Is the CCSD density matrix that of any state? The nitrate ion (NO₃⁻) with N–O1 at 1.8 Å, (10e, 9o)

The model geometry is planar D3h, with these bond lengths in Å: each N–O 1.24. From there N–O1 is set to 1.8 Å, the pieces moving rigidly. H is the Coulomb Hamiltonian of 10 electrons in the 9 natural orbitals of a ¹A₁ CASSCF/cc-pVDZ solution, with 11 inner orbitals (6 a₁, 1 b₁, 4 b₂) kept full. This finite model is defined by its integrals in double precision, and its lower bounds say nothing about the continuum.

Orbitals (C2v labels; main atomic weights):
1 (a₁): σ(N–O2, N–O3); O2/O3 2p 51%, N 2s 42%
2 (b₁): π(N–O2, N–O3); O2/O3 2p 50%, N 2p 50%
3 (b₂): σ(N–O2, N–O3); O2/O3 2p 60%, N 2p 38%
4 (a₂): nonbonding π; O2/O3 2p 99%
5 (a₁): σ(N–O1); N 2p 42%, O1 2p 33%
6 (b₁): π*(N–O2, N–O3); N 2p 49%, O2/O3 2p 49%
7 (a₁): σ*(N–O1); O1 2p 62%, N 2p 14%
8 (a₁): σ*(N–O2, N–O3); O2/O3 2p 39%, N 2s 24%, N 2p 24%
9 (b₂): σ*(N–O2, N–O3); N 2p 47%, O2/O3 2p 35%

The determinant Φ with occupations |222220000⟩ lies at −278.8194 hartree. E is H's lowest singlet eigenvalue, in millihartree (mEh) from there, and −E will be called the correlation energy. Which positivity conditions do the CCSD moments break, and does that take the CCSD energy below E?

Energy bounds are rounded outwards (lower ones down, upper ones up), and the Hartree–Fock, MP2, CCSD and CCSD(T) energies towards E. The bounds' gaps, and the percentages that follow, come from the printed numbers.

⟨H⟩ is linear in the one- and two-electron density matrices (the moments), so its minimum under conditions that every state obeys is a lower bound, here certified in interval arithmetic. The minimizing moments are called the optimum. With annihilators a, occupations n = a†a and their total N, ⟨B†B⟩ ≥ 0 for any linear combination B of monomials aa (D), a†a† (Q) or a†a (G). For aaa (T1) or a†aa (T2), the three-electron terms cancel in ⟨B†B + BB†⟩ ≥ 0. The moments are spin-invariant, and obey the sum rules ⟨X(N − 10)⟩ = ⟨XS_z⟩ = 0 for X = 1 or a†a.

Full CI (1,380 ¹A₁ functions) gives a state Ψ with the leading weights |222220000⟩ 0.882, |222200200⟩ 0.035, |222022000⟩ 0.023, |221121010⟩ 0.0080, |211221001⟩ 0.0069, |202222000⟩ 0.0061. Ψ proves E ≤ −197.249 and is numerically exact, so a lower bound's gap to that is its own slack. MP2, CCSD (iterated from the CISD amplitudes) and CCSD(T) are floating-point values for the same H, on the restricted Hartree–Fock solution that Φ relaxes to. Its HOMO–LUMO gap is 0.65 hartree. In mEh from Φ, it lies at −5.145, MP2 at −165.385, CCSD at −189.872 and CCSD(T) at −195.726.

The CCSD moments are symmetrized matrix elements between its left (Λ) and right states. They obey the sum rules and give its energy, but since the two states differ, squares need not be positive. Like the optima, they are uncertified. In this selection, n with no arrow counts both spins, and S is an orbital's spin.
rounded mean of | Ψ | CCSD | DQG+T1+T2 | DQG
n₁ | 1.978 | 1.980 | 1.978 | 1.969
n₂ | 1.966 | 1.970 | 1.965 | 1.954
n₃ | 1.964 | 1.967 | 1.963 | 1.959
n₄ | 1.934 | 1.951 | 1.932 | 1.915
n₅ | 1.910 | 1.915 | 1.908 | 1.903
n₆ | 0.100 | 0.079 | 0.103 | 0.119
n₇ | 0.087 | 0.082 | 0.088 | 0.102
n₈ | 0.033 | 0.031 | 0.034 | 0.041
n₉ | 0.028 | 0.026 | 0.029 | 0.038
a†₇↑a†₇↓a₅↓a₅↑ | −0.189 | −0.185 | −0.190 | −0.203
a†₆↑a†₆↓a₄↓a₄↑ | −0.150 | −0.129 | −0.150 | −0.165
a†₆↑a†₆↓a₂↓a₂↑ | −0.079 | −0.077 | −0.080 | −0.091
S₄·S₆ | −0.010 | −0.009 | −0.010 | −0.011
S₂·S₆ | −0.010 | −0.009 | −0.010 | −0.008

An eigenvalue is the least value of a condition's mean square over B with coefficients of norm 1. For the CCSD moments:
condition | eigenvalue | its operator B
D | −0.00014 | 0.60 a₇↓a₇↑ − 0.54 a₈↓a₇↑ + 0.54 a₈↑a₇↓ + 0.19 a₈↓a₈↑ + 0.14 a₅↓a₅↑ + …
Q | −0.00020 | 0.68 a†₂↑a†₂↓ + 0.56 a†₄↑a†₄↓ − 0.31 a†₅↑a†₅↓ − 0.23 a†₁↑a†₅↓ + 0.23 a†₁↓a†₅↑ + …
G | −0.00017 | 0.48 a†₂↑a₆↑ − 0.48 a†₂↓a₆↓ − 0.38 a†₅↑a₇↑ + 0.38 a†₅↓a₇↓ + 0.25 a†₅↑a₈↑ + …
T1 | −0.00002 | 0.98 a₆↓a₆↑a₄↑ + …
T2 | −0.00031 | 0.55 n₇↑a₅↑ + 0.43 n₇↓a₅↑ − 0.24 n₅↓a₅↑ − 0.24 a†₅↓a₇↓a₇↑ + 0.18 n₈↑a₅↑ + …

CCSD violates D, for example on orbitals 1 [σ(N–O2, N–O3)], 5 [σ(N–O1)], 7 [σ*(N–O1)] and 8 [σ*(N–O2, N–O3)]. Take B₁ = a₅↑a₁↑ and B₂ = a₈↑a₇↑.
rounded mean of | Ψ | CCSD
B₁†B₁ = n₁↑n₅↑ | 0.944686 | 0.947478
B₂†B₂ = n₇↑n₈↑ | 0.000893 | 0.000165
B₁†B₂ = a†₁↑a†₅↑a₈↑a₇↑ | 0.013092 | 0.012817
In the last column the cross term's size exceeds the Cauchy–Schwarz limit √(0.947478×0.000165) = 0.012503. For B = B₁ − 66B₂, ⟨B†B⟩ = 0.947478 + 4356×0.000165 − 132×0.012817 = −0.025626, against 3.106450 in Ψ.

CCSD violates Q, for example on orbitals 2 [π(N–O2, N–O3)], 3 [σ(N–O2, N–O3)], 6 [π*(N–O2, N–O3)] and 9 [σ*(N–O2, N–O3)]. Take B₁ = a†₆↑a†₉↑ and B₂ = a†₂↑a†₃↑.
rounded mean of | Ψ | CCSD
B₁†B₁ = (1−n₆↑)(1−n₉↑) = 1 − n₆↑ − n₉↑ + n₆↑n₉↑ | 0.93912 | 0.94946
B₂†B₂ = (1−n₂↑)(1−n₃↑) = 1 − n₂↑ − n₃↑ + n₂↑n₃↑ | 0.00179 | 0.00121
B₁†B₂ = a₉↑a₆↑a†₂↑a†₃↑ = a†₂↑a†₃↑a₉↑a₆↑ | 0.03520 | 0.03434
In the last column the cross term's size exceeds the Cauchy–Schwarz limit √(0.94946×0.00121) = 0.03389. For B = B₁ − 26B₂, ⟨B†B⟩ = 0.94946 + 676×0.00121 − 52×0.03434 = −0.01826, against 0.31876 in Ψ.

CCSD violates G, for example on orbitals 2 [π(N–O2, N–O3)], 3 [σ(N–O2, N–O3)], 6 [π*(N–O2, N–O3)] and 9 [σ*(N–O2, N–O3)]. Take B₁ = a†₆↑a₃↓, B₂ = a†₃↑a₆↓ and B₃ = a†₂↑a₉↓.
rounded mean of | Ψ | CCSD
B₁†B₁ = n₃↓(1−n₆↑) = n₃↓ − n₃↓n₆↑ | 0.93860 | 0.94894
B₂†B₂ = (1−n₃↑)n₆↓ = n₆↓ − n₃↑n₆↓ | 0.00648 | 0.00498
B₃†B₃ = (1−n₂↑)n₉↓ = n₉↓ − n₂↑n₉↓ | 0.00287 | 0.00240
B₁†B₂ = a†₃↓a₆↑a†₃↑a₆↓ = −a†₃↑a†₃↓a₆↓a₆↑ | 0.00693 | 0.00769
B₁†B₃ = a†₃↓a₆↑a†₂↑a₉↓ = −a†₂↑a†₃↓a₉↓a₆↑ | −0.04770 | −0.04695
B₂†B₃ = a†₆↓a₃↑a†₂↑a₉↓ = −a†₂↑a†₆↓a₉↓a₃↑ | −0.00109 | −0.00116
For B = B₁ + 3B₂ + 19B₃, the last column gives ⟨B†B⟩ = 0.94894 + 9×0.00498 + 361×0.00240 + 6×0.00769 − 38×0.04695 − 114×0.00116 = −0.01004, against 0.13771 in Ψ.

The lower bounds L are:
conditions | L | gap over −E | seconds
DQ | −1090.661 | 453% | 0.1
DQG | −228.684 | 16% | 0.1
DQG+T1 | −209.824 | 6.4% | 0.4
DQG+T1+T2 | −198.807 | 0.79% | 3.1
Each comes with an identity ⟨H⟩ − L = a sum of squares, which holds for any moments that obey the sum rules. Split by condition, the certificates found give, in mEh:
certificate | moments | D | Q | G | T1 | T2 | rounding | ⟨H⟩ − L
DQ | Ψ | 249.439 | 643.972 | – | – | – | 0.001 | 893.412
DQ | CCSD | 249.542 | 651.247 | – | – | – | 0.000 | 900.789
DQG | Ψ | 1.710 | 6.658 | 23.067 | – | – | 0.000 | 31.435
DQG | CCSD | 1.683 | 7.426 | 29.703 | – | – | 0.000 | 38.812
DQG+T1 | Ψ | 0.158 | 1.092 | 4.927 | 6.397 | – | 0.001 | 12.575
DQG+T1 | CCSD | 0.179 | 1.450 | 11.713 | 6.610 | – | 0.000 | 19.952
DQG+T1+T2 | Ψ | 0.017 | 0.024 | 0.578 | 0.000 | 0.937 | 0.002 | 1.558
DQG+T1+T2 | CCSD | 0.054 | 0.208 | 2.629 | 0.000 | 6.045 | −0.001 | 8.935

CCSD is at least 7.377 mEh above E (about 3.7% of −E), although no state has its moments. CCSD(T) is at least 1.523 mEh above E (about 0.77% of −E). MP2 is at least 31.864 mEh above E (about 16% of −E).